The Ising ferromagnet in a field on the bilayer square lattice, from its Lee–Yang zeros

The infinite bilayer square lattice has sites A and B in each cell (r₁,r₂). The bonds are A–A(1,0), A–A(0,1), A–B, B–B(1,0), B–B(0,1) and their translates, where a bare letter means cell 0. Relative to all spins up, each bond of unlike spins has weight u = e^(−2βJ) = 3/5, and each down spin z = e^(−2βh) = 2/3. Bound p = lim (ln Z)/N per site.

Bounds are rounded outwards (lower ones down, upper ones up), and the table's gaps come from the printed numbers.

By Lee and Yang all zeros lie at z = e^(iθ), so p is the mean of g(x) = ½ ln(1/9 + (2/3)x) over x = 2 − 2cos θ in [0, 4], and g's derivatives alternate in sign. The cluster expansion p = Σ bₖzᵏ gives cₖ = ⟨cos kθ⟩ = −k bₖ, and then ⟨x⟩ = 2 − 2c₁, ⟨x²⟩ = 6 − 8c₁ + 2c₂, and so on.

A cell has two sites of coordination 5, five bonds, no triangles and four four-rings. Expanding the density of down spins on Weitz's tree of self-avoiding walks gives:
b₁ = u⁵, so c₁ = −243/3125
b₂ = (5/2)u⁸ − 3u¹⁰, so c₂ ≈ −0.04770
b₃ = 10u¹¹ − 25u¹³ + (46/3)u¹⁵, so c₃ ≈ −0.03251
b₄ = 2u¹² + 42u¹⁴ − (717/4)u¹⁶ + 232u¹⁸ − 97u²⁰, so c₄ ≈ −0.02685
b₅ = 24u¹⁵ + 149u¹⁷ − 1166u¹⁹ + 2469u²¹ − 2166u²³ + (3451/5)u²⁵, so c₅ ≈ −0.02236
b₆ = 9u¹⁶ + 176u¹⁸ + 246u²⁰ − 6758u²² + (131807/6)u²⁴ − 30857u²⁶ + 20506u²⁸ − 5290u³⁰, so c₆ ≈ −0.02002
The next cₖ are about −0.0181, −0.0169, −0.0158.

For k = 0, 1, …, the moments mₖ = ⟨xᵏ⟩ begin 1, 6736/3125, then about 6.52668, 21.8254, 76.5043, 275.645. The means of (4 − x)xᵏ begin 5764/3125, then about 2.09540, 4.28130, 10.7973, 30.3727. These means, and the rules and series below, use the unrounded cₖ.

A Gauss, Radau or Lobatto rule replaces the spectrum by a few weighted nodes with the same moments up to order K, fixing none, one or both ends of x's range as nodes. The others are the roots of a polynomial that is orthogonal under the weight which vanishes at those ends. The rule integrates a Hermite interpolant of g, whose remainder has one sign, so rules with a node at 0 give lower bounds and the others upper bounds.
K = 1: Lobatto gives 0.4611 g(0) + 0.5389 g(4) ≈ −0.507 + 0.275, so p ≥ −0.232.
   Gauss gives g(2.156), so p ≤ 0.219.
K = 2: Radau gives 0.2881 g(0) + 0.7119 g(3.028) ≈ −0.317 + 0.269, so p ≥ −0.048.
   Radau gives 0.6440 g(1.136) + 0.3560 g(4) ≈ −0.045 + 0.182, so p ≤ 0.137.
K = 3: Lobatto gives 0.2047 g(0) + 0.5241 g(2.043) + 0.2712 g(4) ≈ −0.2249 + 0.1015 + 0.1385, so p ≥ 0.015.
   Gauss, from the roots of x² − 4.12518x + 2.36522, gives 0.4662 g(0.6882) + 0.5338 g(3.437) ≈ −0.131 + 0.234, so p ≤ 0.103.
K = 4: Radau, from the roots of x² − 5.050x + 5.165, gives 0.15617 g(0) + 0.41057 g(1.425) + 0.43326 g(3.625) ≈ −0.172 + 0.012 + 0.201, so p ≥ 0.041.
   Radau, from the roots of x² − 3.1216x + 1.2251, gives 0.3611 g(0.4603) + 0.4230 g(2.661) + 0.2159 g(4) ≈ −0.157 + 0.134 + 0.110, so p ≤ 0.087.

Gaps are relative to the last row's midpoint, p ≈ 0.0681.
K | p ≥ | p ≤ | gap/p
5 | 0.053 | 0.079 | 38%
6 | 0.060 | 0.075 | 22%
7 | 0.0636 | 0.0718 | 12%
8 | 0.0655 | 0.0703 | 7.0%
9 | 0.0666 | 0.0695 | 4.3%
These rules and 9 exact moments took 2 s. Up to K = 2 the lower rules don't beat the trivial p ≥ 0. The cluster expansion begins with about 0.05184 + 0.01060 + 0.003211 + 0.001326 ≈ 0.06698. Over a range of z, until the bounds grow wide, K = 8 gives:
z | p ≥ | p ≤
1/10 | 0.008026 | 0.008027
1/4 | 0.021131 | 0.021132
1/2 | 0.04663 | 0.04702
2/3 | 0.0655 | 0.0703
3/4 | 0.073 | 0.087

The magnetization is M = ⟨(5/9)/(1/9 + (2/3)x)⟩. That function's derivatives have the opposite signs, so the K = 9 rules swap sides and give 0.785 ≤ M ≤ 0.841. Using only |cₖ| ≤ 1 beyond order 9 would leave a gap of 0.0090 in p, 3.1 times the one in the row K = 9.